Temple and Schur bounds for Fe₄ as a sulfide-bridged chain

Sites 1, 4 are Fe²⁺ (s = 2); sites 2, 3 are Fe³⁺ (s = 5/2). H = Σ J Sᵢ·Sⱼ over 3 bonds (model values, cm⁻¹):
J = 300 on 2–3
J = 250 on 1–2, 3–4
Bound E(S), the lowest energy of total spin S, and find the ground state's spin.

Bounds are rounded outwards (lower ones down, upper ones up), and the squared elements w and the terms of Schur's sum are rounded up. Errors and differences come from the printed numbers.

With S(…) summing spins, H is H₀ = 250 S(1,3)·S(2,4) plus V = −250 S₁·S₄ + 50 S₂·S₃. If S(1,3) and S(2,4) have spins a and b, H₀ has Kambe's levels ε = −125 a(a+1) − 125 b(b+1) + 125 S(S+1). Piece by piece,
  −250 S₁·S₄ ≥ −250×2×2 = −1000
  50 S₂·S₃ ≥ −50×(5/2)×(5/2 + 1) = −437.5
So V ≥ −1000 − 437.5 = −1437.5.

By Weyl, a sector's nth level is at least its nth ε − 1437.5; ρ is this bound for n = 2. Its first Kambe state has ⟨H⟩ = η ≥ E, where each bond of V adds J × projection factors × the dot product of the groups it joins. V's squared elements w to other states follow from 6j symbols, and only nonzero ones are listed. Temple gives E ≥ η − Σw/(ρ − η) if η < ρ. The Schur complement gives E ≥ L if L < ρ and Σ w/(ε − 1437.5 − L) ≤ η − L.

S = 0, 5 multiplets: (a, b) = (9/2, 9/2) at ε = −6187.5, (7/2, 7/2) at −3937.5, (5/2, 5/2) at −2187.5, (3/2, 3/2) at −937.5, …
  η = −6187.5 − 250×(4/9)×(4/9)×(−99/4) + 50×(5/9)×(5/9)×(−99/4) = −48125/9, between −5347.23 and −5347.22, and ρ = −5375.
  To (7/2, 7/2) at −3937.5: w = (−250 + 50)²×125/81 < 61729
  Temple fails, as η ≥ ρ.
  Schur: L = −5610 works, as 61729/235 ≤ 262.68 ≤ 262.77.

S = 1, 13 multiplets: (a, b) = (9/2, 9/2) at ε = −5937.5, (7/2, 9/2) at −4812.5, (9/2, 7/2) at −4812.5, (7/2, 7/2) at −3687.5, …
  η = −5937.5 − 250×(4/9)×(4/9)×(−95/4) + 50×(5/9)×(5/9)×(−95/4), between −5131.18 and −5131.17, and ρ = −6250.
  To (7/2, 9/2) at −4812.5: w = (−4×250 − 5×50)²×110/6561 < 26197
  To (9/2, 7/2) at −4812.5: w = (−4×250 − 5×50)²×110/6561 < 26197
  To (7/2, 7/2) at −3687.5: w = (−250 + 50)²×9625/6561 < 58681
  Temple fails, as η ≥ ρ.
  Schur: L = −6297 works, as 26197/47 + 26197/47 + 58681/1172 ≤ 557.39 + 557.39 + 50.07 = 1164.85 ≤ 1165.82.

S = 2, 18 multiplets: (a, b) = (9/2, 9/2) at ε = −5437.5, (7/2, 9/2) at −4312.5, (9/2, 7/2) at −4312.5, (5/2, 9/2) at −3437.5, …
  η = −5437.5 − 250×(4/9)×(4/9)×(−87/4) + 50×(5/9)×(5/9)×(−87/4), between −4699.08 and −4699.07, and ρ = −5750.
  To (7/2, 9/2) at −4312.5: w = (−4×250 − 5×50)²×35/729 < 75018
  To (9/2, 7/2) at −4312.5: w = (−4×250 − 5×50)²×35/729 < 75018
  To (7/2, 7/2) at −3187.5: w = (−250 + 50)²×1925/1458 < 52813
  Temple fails, as η ≥ ρ.
  Schur: L = −5881.6 works, as 75018/131.6 + 75018/131.6 + 52813/1256.6 ≤ 570.05 + 570.05 + 42.03 = 1182.13 ≤ 1182.52.

S = 3, 20 multiplets: (a, b) = (9/2, 9/2) at ε = −4687.5, (7/2, 9/2) at −3562.5, (9/2, 7/2) at −3562.5, (5/2, 9/2) at −2687.5, …
  η = −4687.5 − 250×(4/9)×(4/9)×(−75/4) + 50×(5/9)×(5/9)×(−75/4), between −4050.93 and −4050.92, and ρ = −5000.
  To (7/2, 9/2) at −3562.5: w = (−4×250 − 5×50)²×65/729 < 139318
  To (9/2, 7/2) at −3562.5: w = (−4×250 − 5×50)²×65/729 < 139318
  To (7/2, 7/2) at −2437.5: w = (−250 + 50)²×1625/1458 < 44582
  Temple fails, as η ≥ ρ.
  Schur: L = −5240.8 works, as 139318/240.8 + 139318/240.8 + 44582/1365.8 ≤ 578.57 + 578.57 + 32.65 = 1189.79 ≤ 1189.87.

Diagonalization certifies −5381.882 ≤ E(0) ≤ −5381.881. Errors from that upper end, relative to η − E ≈ −5347.22 + 5381.881 = 34.661, with Schur and Ritz keeping the lowest Kambe states exactly:
  Weyl: ≥ −7625 (6472%)
  1 state: ≥ −5610 (658%), ≤ −5347.22 (100%)
  2 states: ≥ −5382.88 (2.9%), ≤ −5380.7 (3.4%)
  3 states: ≥ −5381.894 (0.038%), ≤ −5381.851 (0.087%)

For other spins Weyl gives E(4) ≥ −5125 from (9/2, 9/2), E(5) ≥ −3875 from (9/2, 9/2), E(6) ≥ −2375 from (9/2, 9/2), and no less for the rest. That leaves S = 0, 1 and 2 open. With every sector diagonalized, E(0) ≤ −5381.881 and any other spin has E ≥ −5236.61, so 0 is lowest, by at least 145.271 cm⁻¹.